A four-state model of the number of promoted electrons in acrylamide, bounded by hand

Acrylamide, C₃H₅NO, is the planar all-trans zigzag CH₂–CH–C(O)–NH₂, numbered 1 to 4 in that order, with O5 on C3. Its chain bonds lie in the yz plane at ±30° to +y, with the even atoms towards +z, and all its angles are 120°. It has C1–C2 = 1.34, C2–C3 = 1.50, C3–N4 = 1.36, C3–O5 = 1.22, C–H = 1.09 and N–H = 1.01 Å. Take the Coulomb Hamiltonian Ĥ of 6 π electrons (32 more are frozen) in 5 orbitals: π₁² π₂² π₃² of Hartree–Fock (RHF) in cc-pVDZ, and the 2 virtual π combinations closest to the STO-3G space. A is the number of promoted electrons, the total occupation of the orbitals that RHF leaves empty.

Keep only the RHF determinant Φ and the normalized parts π₃² → π₄² of ĤΦ, π₂ π₃ → π₄ π₅ of ĤΦ and π₃² → π₅² of ĤΦ. In that order, rounding defines a finite model. With rows separated by semicolons, the energy above Φ's, in 0.01 Eh, is
H = [0, 8, 7, 7; 8, 67, −12, 14; 7, −12, 102, −10; 7, 14, −10, 107],
and A = 0.1B, with
B = [0, 0, 0, 0; 0, 20, 0, 0; 0, 0, 20, 0; 0, 0, 0, 20].
Enclose ⟨B⟩ in the lowest eigenvector ψ of H, whose eigenvalue is E₀. Bounds are rounded outwards.

The bounds on s² and 2sΔ, and the second proof's energy U, are rounded up before they are used. Widths and the percentage come from the printed numbers.

Without its first row and column, H has Gershgorin discs that start at 67 − 12 − 14 = 41, 102 − 12 − 10 = 80 and 107 − 14 − 10 = 83. By interlacing, its second eigenvalue is at least β = 41. The discs of B give 0 ≤ B ≤ 20. A trial vector with mean energy U and variance σ² is within an angle of ψ whose sine s obeys s² ≤ σ²/(σ² + (β − U)²). If B has mean b and variance Δ² in it, splitting ψ along and across it gives b − 2sΔ − s²(b − 0) ≤ ⟨B⟩ ≤ b + 2sΔ + s²(20 − b).

Φ itself has U = b = 0, σ² = 8² + 7² + 7² = 162 and Δ² = 0. So s² ≤ 162/(162 + 41²) ≈ 0.0880, 2sΔ ≤ 0, and ⟨B⟩ lies in [0.0, 1.8].

First-order perturbation theory gives (1, −8/67, −7/102, −7/107), and 20 times that rounds to v = (20, −2, −1, −1). Then v·v = 406, Hv = (−30, 24, 72, 15) and Bv = (0, −40, −20, −20), so U = −735/406 ≈ −1.8103, σ² = 6885/406 − U² ≈ 13.681, b = 120/406 ≈ 0.296 and Δ² = 2400/406 − b² ≈ 5.824. So s² ≤ 13.681/(13.681 + 42.81²) ≈ 0.00741, 2sΔ ≤ 0.416, and ⟨B⟩ lies in [−0.13, 0.86].

Correcting each entry but the first by its residual over H_ii − U gives (20, −2 − 20.4/68.8, −1 − 70.2/103.8, −1 − 13.2/108.8), and 5 times that rounds to v = (100, −11, −8, −6). Then v·v = 10221, Hv = (−186, 75, 76, −16) and Bv = (0, −220, −160, −120), so U = −19937/10221 ≈ −1.950592, σ² = 46253/10221 − U² ≈ 0.72048, b = 4420/10221 ≈ 0.432 and Δ² = 88400/10221 − b² ≈ 8.462. So s² ≤ 0.72048/(0.72048 + 42.951²) ≈ 0.000391, 2sΔ ≤ 0.116, and ⟨B⟩ lies in [0.31, 0.56].

A second proof needs no gap. If H + λB − L is positive, its mean in ψ gives λ⟨B⟩ ≥ L − E₀ ≥ L − U, with U = −1.95 from the last v. Each L is just under the lowest eigenvalue of H + λB, found numerically, at the best of 12 round λ of each sign. For λ = 0.2 and L = −1.868 that matrix is [1.868, 8, 7, 7; 8, 72.868, −12, 14; 7, −12, 107.868, −10; 7, 14, −10, 112.868]. Eliminating from the last row up, exactly but shown rounded, leaves [1.4339, 7.1317, 7.6202; 7.1317, 71.1315, −10.7596; 7.6202, −10.7596, 106.982], then [0.8911, 7.8981; 7.8981, 70.0493], and finally 0.8911 − 7.8981²/70.0493 ≈ 0.0006. All pivots are positive, so ⟨B⟩ ≥ (−1.868 + 1.95)/0.2 = 0.41.

For λ = −0.2 and L = −2.064 that matrix is [2.064, 8, 7, 7; 8, 65.064, −12, 14; 7, −12, 100.064, −10; 7, 14, −10, 105.064]. Eliminating from the last row up, exactly but shown rounded, leaves [1.5976, 7.0672, 7.6663; 7.0672, 63.1985, −10.6675; 7.6663, −10.6675, 99.1122], then [1.0046, 7.8924; 7.8924, 62.0503], and finally 1.0046 − 7.8924²/62.0503 ≈ 0.0008. All pivots are positive, so ⟨B⟩ ≤ (−2.064 + 1.95)/(−0.2) = 0.57.

The second proof's interval is 1.6 times narrower than the first proof's best. Together they put ⟨B⟩ in [0.41, 0.56], and this model's ⟨A⟩ in [0.041, 0.056]. Diagonalization (uncertified) gives E₀ = −1.960, a second eigenvalue of 61.6 against β = 41, and ⟨B⟩ = 0.488, of whose size the width is 31%. With all ¹A′ states of these orbitals, ⟨A⟩ would be 0.11; the bounds cover neither the truncation nor the rounding.